Six-state clock model on the breathing pyrochlore lattice, with J₁, J₂, J₃ and J₄

The infinite breathing pyrochlore lattice has sites (0,0,0), (2,2,0), (2,0,2), (0,2,2), repeated with periods (5,5,0), (5,0,5) and (0,5,5), with metric R² = x² + y² + z². Each site has an angle φ that is a multiple of 60°, and H = Σ 2J cos(φᵢ − φⱼ), counting each pair once, with couplings labelled by symmetry class.

class | R² | example | pairs per site
1 | 8 | (0,0,0) to (2,2,0) | 3/2
2 | 18 | (−3,−3,0) to (0,0,0) | 3/2
3 | 38 | (0,0,0) to (5,−3,2) | 6
4 | 50 | (0,0,0) to (−5,5,0) | 3

Bound the ground-state energy per site, E₀, for (J₁, J₂, J₃, J₄) = (2, 1, 1, 1).

With spatial averages C = ⟨2cos(φᵢ − φⱼ)⟩, the energy per site is E = (3/2)J₁C₁ + (3/2)J₂C₂ + 6J₃C₃ + 3J₄C₄. An inequality that holds in every state of a small cluster can be averaged over all the cluster's symmetry images. That makes it a linear constraint on these moments in any configuration, periodic or not. Below, a, b, c, … are the values on a cluster's sites, in order, and brackets give the classes of their pairs. Each step adds a constraint that the last optimum violates, and minimizes E again. The steps were picked from a wider search, with the final certificate known.

For (2, 1, 1, 1), E = 3C₁ + (3/2)C₂ + 6C₃ + 3C₄. Term by term, E ≥ −27 at the moments (C₁, C₂, C₃, C₄) = (−2, −2, −2, −2).
On the 6-site cluster a (−3,0,−3), b (−5,2,−3), c (−3,−3,0), d (0,0,0), e (−5,−3,2), f (0,2,2), with [ab] for 2cos(a − b), add these lines, whose means follow the arrows:
  5([ab] + [ce] + [df]) → 15C₁
  4([ac] + [ad] + [cd]) → 12C₂
  5([ae] + [af] + [bc] + [bd] + [cf] + [de]) → 30C₃
  6([be] + [bf] + [ef]) → 18C₄
Over 6⁶ states the least sum is −30, so L₁ = 10 + 5C₁ + 4C₂ + 10C₃ + 6C₄ ≥ 0. It was −40 at the last optimum; now linear programming gives E ≥ −9 at (−2, 2, −2, 2).
On the 6-site cluster a (−3,0,−3), b (−5,2,−3), c (0,0,0), d (−5,5,0), e (0,2,2), f (−3,5,2), add:
  −([ab] + [ce] + [df]) → −3C₁
  −([ac] + [bd] + [ef]) → −3C₂
  [ad] + [ae] + [bc] + [bf] + [cf] + [de] → 6C₃
  −([af] + [be] + [cd]) → −3C₄
Over 6⁶ states the least sum is −6, so L₂ = 2 − C₁ − C₂ + 2C₃ − C₄ ≥ 0. It was −4; now E ≥ −87/11 at (−2, 2, −10/11, 2/11).
On the sites of L₁, add:
  7([ab] + [ce] + [df]) → 21C₁
  4([ac] + [ad] + [cd]) → 12C₂
  7([ae] + [af] + [bc] + [bd] + [cf] + [de]) → 42C₃
  12([be] + [bf] + [ef]) → 36C₄
Over 6⁶ states the least sum is −48, so L₃ = 16 + 7C₁ + 4C₂ + 14C₃ + 12C₄ ≥ 0. It was −6/11; now E ≥ −393/50 at (−2, 47/25, −23/25, 7/25).
On a (0,0,0), b (2,2,0), c (5,5,0), d (2,0,2), e (0,2,2), f (5,0,5), g (0,5,5), add:
  7([bd] + [be] + [de]) + 5([ab] + [ad] + [ae]) → 36C₁
  3([bf] + [bg] + [cd] + [ce] + [dg] + [ef]) → 18C₃
Over 6⁷ states the least sum is −39, so L₄ = 13 + 12C₁ + 6C₃ ≥ 0. It was −413/25; now E ≥ −1325/198 at (−181/297, 29/33, −563/594, −49/297).
The certificate is E + 1325/198 = (47/132)L₁ + (7/22)L₂ + (13/132)L₃ + (7/99)L₄, in which no term is negative. From above, a search of periodic cells suggests φ = 240° where z ≡ 0, 7 mod 15; φ = 120° for 2, 10; otherwise φ = 0° (12-site cell). Per cell 2cos(φᵢ − φⱼ) sums to 0 over 18, 0 over 18, −72 over 72 and 0 over 36 pairs, and the moments are (0, 0, −1, 0), so −1325/198 ≤ E₀ ≤ −6. The gap, (13/132)·2 + (7/99)·7 = 137/198, comes from L₃ = 2 and L₄ = 7. The search did not close it.
Relative to the ordering energy (a uniformly random configuration’s energy minus this one’s), 6, the gap went 350%, 50%, 32%, 31%, 12%, and dropping one constraint widens it to 53% (L₁), 34% (L₂), 20% (L₃) or 31% (L₄). The simpler choice of φ = 240° where y ≡ 0, 7 mod 10; otherwise φ = 60° (8-site cell) has moments (−2/3, 2, −2/3, −2/3), so the certificate's nonzero terms are L₁ = 4, L₃ = 2 and L₄ = 1, and it lies (47/132)·4 + (13/132)·2 + (7/99)·1 = 335/198 above the lower bound.

The searches whose results were kept took 0.3 s.